Lattice gas on the trillium lattice, with V₁ and W

The infinite trillium lattice has sites (2,1,−1), (0,0,0), (−1,2,1), (1,−1,2), repeated with periods (4,0,0), (0,4,0) and (0,0,4), with metric R² = x² + y² + z². Each site has an occupation n = 0 or 1, and H = Σ V nᵢnⱼ + Σ W nᵢnⱼnₖ, counting each pair once, with couplings labelled by symmetry class. W acts on every image of the triangle (2,1,−1), (0,0,0), (−1,2,1) (6 per site).

class | R² | example | pairs per site
1 | 6 | (2,1,−1) to (0,0,0) | 3

Bound the least energy per site E₀ at each density θ from 0 to 1/2, for (V₁, W) = (8, −1) and (4, −1).

With spatial averages θ = ⟨n⟩, P = ⟨nᵢnⱼ⟩ and T = ⟨nᵢnⱼnₖ⟩, the energy per site is E = 3V₁P₁ + 6WT. An inequality that holds in every state of a small cluster can be averaged over all the cluster's symmetry images. That makes it a linear constraint on these moments in any configuration, periodic or not. Below, a, b, c, … are the values on a cluster's sites, in order, and brackets give the classes of their pairs. Coexisting domains of two structures attain the chord between their points (θ, E). Kanamori's method proves a chord to be E₀ by writing E minus the chord as a sum of nonnegative terms.

For (8, −1), E = 24P₁ − 6T. A search of periodic cells suggests these structures, with moments (θ, P₁, T):
I: the empty lattice; (0, 0, 0); E = 0
II: particles only where z ≡ 0 mod 3 (12-site cell, space group P4₁2₁2); (1/3, 0, 0); E = 0
III: vacancies only at (0,0,−8), (3,2,−7), (1,3,−6), (5,3,−6), (0,0,−4), (4,0,−4), (3,2,−3), (7,2,−3), (3,6,−3), (1,−1,−2), (1,3,−2), (−2,1,−1), (6,1,−1), (10,1,−1), (−2,9,−1), (2,9,−1), (−8,0,0), (0,0,0), (4,0,0), (8,0,0), (−8,4,0), (−4,4,0), (7,−2,1), (−5,2,1), (11,2,1), (−1,6,1), (−1,10,1), (1,−9,2), (5,−5,2), (1,−1,2), (1,3,2), (−3,7,2), (1,11,2), (2,−7,3), (−6,1,3), (−2,1,3), (2,1,3), (6,1,3), (10,1,3), (−6,5,3), (0,−4,4), (3,−6,5), (−1,−2,5), (3,−2,5), (−1,2,5), (1,3,6), (2,−3,7), (0,−4,8), (0,0,8), (1,−1,10), (1,3,10), with periods (4,4,4), (12,0,−12), (0,12,−12) (108-site cell, space group P3₂); (19/36, 7/36, 13/108); E = 71/18

On the triangle a (2,1,−1), b (0,0,0), c (−1,2,1) [bc in class 1; abc in T], L₁ = ⟨bc(1−a)⟩ = P₁ − T ≥ 0.
Chord I–II is exact, as E = 6L₁ + 18P₁ ≥ 0.
On the equilateral triangle a (−2,1,−1), b (0,0,0), c (−1,2,1) [all pairs in class 1], the integer N = a+b+c has ⟨N⟩ = 3θ and ⟨N²⟩ = 3θ + 6P₁, so (N−1)(N−2) ≥ 0 gives L₂ = 1 − 3θ + 3P₁ ≥ 0.
On a (2,1,−1), b (0,0,0), c (4,0,0), d (3,−2,1), e (3,2,1), f (2,1,3), add these lines, whose means follow the arrows:
  −3(a + c + e) → −9θ
  3(ac + ae + ce) + 2(ab + cd + ef) → 15P₁
  ad + be + cf − (bd + bf + df) → 0, in a further class 2, with R² = 14
  −3(abe + acd + cef) → −9T
Over 2⁶ states the least sum is −3, so L₃ = 1 − 3θ + 5P₁ − 3T ≥ 0.
On a (2,1,−1), b (0,0,0), c (4,0,0), d (3,2,1), e (1,3,2), f (2,1,3), add:
  −(c + e) − 2(a + f) − 4d → −10θ
  2(ab + ad + df) + cd + de + ef → 9P₁
  bd + cf − (be + bf) → 0, in class 2
  −cdf − 2abd → −3T
Over 2⁶ states the least sum is −4, so L₄ = 4 − 10θ + 9P₁ − 3T ≥ 0.
Chord II–III is not proved: E − ((142/7)θ − 430/63) = (286/63)L₂ + (40/21)L₃ + (2/21)L₄ ≥ 0 falls 4/63 short.

A linear program at fixed θ also bounds E₀, starting from the range that the one-site moment leaves each term alone (Fréchet's inequalities). The table gives its bound at the θ of II as larger clusters are admitted, and the gap there, relative to the 22/9 by which II beats a random arrangement with the same θ, which has E = 22/9.

θ | 1/3 | gap
each term alone (Fréchet) | −2 | 82%
plus L on ≤ 3 sites | 0 | 0
plus L on ≤ 6 sites | 0 | 0

For (4, −1), E = 12P₁ − 6T. The candidates are:
I: θ = 0, E = 0
II: θ = 1/3, E = 0
IV: vacancies only at (1,3,−2), (−2,1,−1), (0,0,0), (0,4,0), (3,2,1), (1,−1,2), (−2,1,3), with periods (4,4,4), (4,−4,4), (−4,4,4) (16-site cell, space group R32); (9/16, 1/4, 3/16); E = 15/8

Chord I–II is exact, as E = 6L₁ + 6P₁ ≥ 0.
Chord II–IV is not proved: E − ((90/11)θ − 274/99) = (58/99)L₂ + (64/33)L₃ + (2/33)L₄ ≥ 0 falls 4/99 short, at moments (5/9, 2/9, 4/27) for which no structure was found.

The searches whose results were kept took 1 s.